A quadrilateral in the magnetic field B = 2

The vertices are (0, 0), (5, 4), (1, 5) and (0, 2). Bound the lowest eigenvalue λ₁ of the continuum (−i∇ − A)², with curl A = B and hard walls.

Bounds, including that on |A|, are rounded outwards (lower ones down, upper ones up). Percentages come from the printed bounds.

The flux is 2×11.5/2π = 3.66 quanta. Take A = B(0.2x − 0.5y + 1.3, 0.5x − 0.2y − 0.4).

corner | A/B | squared
(0, 0) | (1.3, −0.4) | 1.85
(5, 4) | (0.3, 1.3) | 1.78
(1, 5) | (−1, −0.9) | 1.81
(0, 2) | (0.3, −0.8) | 0.73

So |A| ≤ 1.37B, and by the triangle inequality no √λₙ moves faster than 1.37 per unit of B. If the bound so carried for level n exceeds Ritz value n − 1, Lehmann–Goerisch restores tight lower bounds below n. Each step thus spends at least one level. At B = 0, where Lehmann–Goerisch starts the chain from Liu's bound on a higher level, 2.1144 ≤ λ₁ ≤ 2.1145. Each row carries one bound to the next field, checks it against the Ritz value below it, and encloses λ₁ there.

at the old B | new B | carried bound | Ritz | λ₁
λ₃₁ ≥ 41.86 | 0.02 | (√41.86 − 0.0274)² ≥ 41.50 | λ₃₀ ≤ 39.81 | 2.114 to 2.115
λ₂₈ ≥ 38.11 | 0.04 | (√38.11 − 0.0274)² ≥ 37.77 | λ₂₇ ≤ 36.99 | 2.114 to 2.115
λ₂₅ ≥ 34.63 | 0.06 | (√34.63 − 0.0274)² ≥ 34.30 | λ₂₄ ≤ 32.46 | 2.115 to 2.116
λ₂₂ ≥ 31.33 | 0.16 | (√31.33 − 0.137)² ≥ 29.81 | λ₂₁ ≤ 28.80 | 2.118 to 2.119
λ₂₀ ≥ 28.16 | 0.22 | (√28.16 − 0.0822)² ≥ 27.29 | λ₁₉ ≤ 26.70 | 2.121 to 2.122
λ₁₈ ≥ 25.75 | 0.24 | (√25.75 − 0.0274)² ≥ 25.47 | λ₁₇ ≤ 25.00 | 2.123 to 2.124
λ₁₇ ≥ 24.66 | 0.34 | (√24.66 − 0.137)² ≥ 23.31 | λ₁₆ ≤ 22.80 | 2.131 to 2.132
λ₁₆ ≥ 22.65 | 0.36 | (√22.65 − 0.0274)² ≥ 22.38 | λ₁₅ ≤ 22.02 | 2.133 to 2.134
λ₁₅ ≥ 21.84 | 0.46 | (√21.84 − 0.137)² ≥ 20.57 | λ₁₄ ≤ 20.20 | 2.145 to 2.146
λ₁₄ ≥ 20.12 | 0.5 | (√20.12 − 0.0548)² ≥ 19.63 | λ₁₃ ≤ 19.33 | 2.151 to 2.152
λ₁₃ ≥ 19.21 | 0.56 | (√19.21 − 0.0822)² ≥ 18.49 | λ₁₂ ≤ 18.26 | 2.161 to 2.162
λ₁₂ ≥ 18.18 | 0.68 | (√18.18 − 0.1644)² ≥ 16.80 | λ₁₁ ≤ 16.64 | 2.183 to 2.184
λ₁₁ ≥ 16.52 | 0.78 | (√16.52 − 0.137)² ≥ 15.42 | λ₁₀ ≤ 15.24 | 2.204 to 2.205
λ₁₀ ≥ 15.18 | 0.86 | (√15.18 − 0.1096)² ≥ 14.33 | λ₉ ≤ 14.26 | 2.223 to 2.224
λ₉ ≥ 14.16 | 1.02 | (√14.16 − 0.2192)² ≥ 12.55 | λ₈ ≤ 12.42 | 2.267 to 2.268
λ₈ ≥ 12.38 | 1.1 | (√12.38 − 0.1096)² ≥ 11.62 | λ₇ ≤ 11.54 | 2.292 to 2.293
λ₇ ≥ 11.51 | 1.26 | (√11.51 − 0.2192)² ≥ 10.07 | λ₆ ≤ 10.01 | 2.347 to 2.348
λ₆ ≥ 9.977 | 1.44 | (√9.977 − 0.2466)² ≥ 8.479 | λ₅ ≤ 8.363 | 2.416 to 2.417
λ₅ ≥ 8.358 | 1.56 | (√8.358 − 0.1644)² ≥ 7.434 | λ₄ ≤ 7.312 | 2.467 to 2.468
λ₄ ≥ 7.305 | 1.8 | (√7.305 − 0.3288)² ≥ 5.635 | λ₃ ≤ 5.496 | 2.581 to 2.582
λ₃ ≥ 5.492 | 2 | (√5.492 − 0.274)² ≥ 4.282 | λ₂ ≤ 3.916 | 2.68600 to 2.68603

After 21 steps with 531 quintic functions (7.4 s), 2.68600 ≤ λ₁ ≤ 2.68603, a width of 0.0052% of the magnetic shift, which is about 2.68603 − 2.1144 = 0.57163. Also 3.915 ≤ λ₂ ≤ 3.916. The Landau bound λ₁ ≥ B reaches 74% of λ₁, and the diamagnetic bound, which is the field-free 2.1144, reaches 79%. Uncertified, the field-free state has the position covariance C ≈ [0.367, 0.124; 0.124, 0.362], so its shift B² det C/tr C ≈ 0.645 in the best linear gauge is 1.13 times the true one.